A parabolic quantum dot with Dresselhaus coupling in a magnetic field

An electron in the continuum plane has H = ½π² + ½r² + (1/3)(σ_xπ_x − σ_yπ_y) − 0.1σ_z, with π = p + 0.75(−y, x) for a field B = 1.5, Pauli matrices σ and ħ = m = e = 1. Enclose E, the second level with J = L_z − σ_z/2 = −1/2.

Bounds, including intermediate ones, are rounded outwards (lower ones down, upper ones up). Relative gaps and percentages come from the printed numbers.

The Fock–Darwin frequencies are Ω = √(1 + 0.5625) = 1.25 and Ω ± B/2 = 2 and 0.5. With n₊ and n₋ circular quanta, L_z = n₊ − n₋ and the energy is 1.25 + 2n₊ + ½n₋ − 0.1σ_z. The coupling raises n₊ while turning ↓ to ↑, with the squared element (1/3·2)²(n₊ + 1)/1.25 = (16/45)(n₊ + 1), and raises n₋ while turning ↑ to ↓, with (1/45)(n₋ + 1). The sector is a chain with energies aᵢ and bonds bᵢ from i to i + 1:
i | n₊, n₋, spin | aᵢ | bᵢ²
0 | 0, 0, ↑ | 1.15 | 1/45
1 | 0, 1, ↓ | 1.85 | 16/45
2 | 1, 1, ↑ | 3.65 | 2/45
3 | 1, 2, ↓ | 4.35 | 32/45
4 | 2, 2, ↑ | 6.15 | 1/15
5 | 2, 3, ↓ | 6.85 | 16/15
6 | 3, 3, ↑ | 8.65 | 4/45
7 | 3, 4, ↓ | 9.35 | 64/45

Cutting the chain gives upper bounds. For lower bounds, Cauchy–Schwarz trades each bond b of the tail for shifts −w and −b²/w of its two sites. If the tail then stays above ε, there are at most as many levels below ε as negative pivots dᵢ = aᵢ − ε − bᵢ²/dᵢ₊₁.

Keep 3 sites, with w alternating between 0.018 and 0.17 from b₂ on. Site 3 becomes 4.35 − 0.17 − (2/45)/0.018 ≥ 1.7108, and site 4 becomes 6.15 − 0.018 − (32/45)/0.17 ≥ 1.9489. Every two sites these rise by 1.3 and 0.41. At ε = 1.7054:
  d₂ = 1.9446 − 0.018 ≈ 1.9266
  d₁ = 0.1446 − (16/45)/1.9266 ≈ −0.039951
  d₀ = −0.5554 + (1/45)/0.039951 ≈ 0.00084
With one negative pivot, E ≥ 1.7054. The plain cut at ε = 1.7070 has
  d₂ = 1.943
  d₁ = 0.143 − (16/45)/1.943 ≈ −0.039993
  d₀ = −0.557 + (1/45)/0.039993 ≈ −0.0013
With two negative pivots, E ≤ 1.7070.

Keep 6 sites, with w alternating between 0.16 and 0.012 from b₅ on. Site 6 becomes 8.65 − 0.012 − (16/15)/0.16 ≥ 1.9713333333, and site 7 becomes 9.35 − 0.16 − (4/45)/0.012 ≥ 1.7825925925. Every two sites these rise by 0.28 and 0.65. At ε = 1.7054606001:
  d₅ = 5.1445393999 − 0.16 ≈ 4.9845
  d₄ = 4.4445393999 − (1/15)/4.9845 ≈ 4.431165
  d₃ = 2.6445393999 − (32/45)/4.431165 ≈ 2.4840599
  d₂ = 1.9445393999 − (2/45)/2.4840599 ≈ 1.9266475429
  d₁ = 0.1445393999 − (16/45)/1.9266475429 ≈ −0.040006837872
  d₀ = −0.5554606001 + (1/45)/0.040006837872 ≈ 0.0000000012
With one negative pivot, E ≥ 1.7054606001. The plain cut at ε = 1.7054606091 has
  d₅ = 5.1445393909
  d₄ = 4.4445393909 − (1/15)/5.1445394 ≈ 4.4315806668
  d₃ = 2.6445393909 − (32/45)/4.4315806668 ≈ 2.48407495065
  d₂ = 1.9445393909 − (2/45)/2.48407495065 ≈ 1.9266476423307
  d₁ = 0.1445393909 − (16/45)/1.9266476423307 ≈ −0.0400068373483
  d₀ = −0.5554606091 + (1/45)/0.0400068373483 ≈ −0.00000000049
With two negative pivots, E ≤ 1.7054606091.

In exact arithmetic, with gaps relative to the oscillator energy 1.25:
sites | first w | lower | upper | relative gap | seconds
2 | 0.19 | 1.70 | 1.89 | 0.15 | 0.03
3 | 0.018 | 1.7054 | 1.7070 | 0.0013 | 0.04
4 | 0.17 | 1.705454 | 1.705550 | 7.7e-5 | 0.04
5 | 0.014 | 1.70546058 | 1.70546089 | 2.5e-7 | 0.03
6 | 0.16 | 1.7054606001 | 1.7054606091 | 7.2e-9 | 0.03

The eigenstate's weights on sites 0 to 5 are about 0.0616, 0.8558, 0.0819, 5.9e-4, 2.1e-5 and 5.7e-8 (uncertified). They give ⟨σ_z⟩ ≈ −0.713. Second-order perturbation theory from site 1 gives 1.85 + (1/45)/0.7 − (16/45)/1.8 ≈ 1.6842, which is below the best lower bound by 1.7% of 1.25.

The lowest level at six values of J:
J | without the coupling | lower | upper
3/2 | 3.35 | 3.01550 | 3.01551
1/2 | 1.35 | 1.16965 | 1.16966
−1/2 | 1.15 | 1.11273 | 1.11274
−3/2 | 1.65 | 1.57956 | 1.57957
−5/2 | 2.15 | 2.04935 | 2.04936
−7/2 | 2.65 | 2.52144 | 2.52145
Of these, J = −1/2 is the lowest. Any other J has n₊ ≥ 2 or n₋ ≥ 4, so its quanta carry at least 2. Completing squares with a share 0.3 of that energy absorbs the coupling, and leaves at least 1.25 + 0.7·2 + min(0.1 − (8/45)/0.3, −0.1 − (2/45)/0.3) ≥ 2.157, so J = −1/2 is the ground state.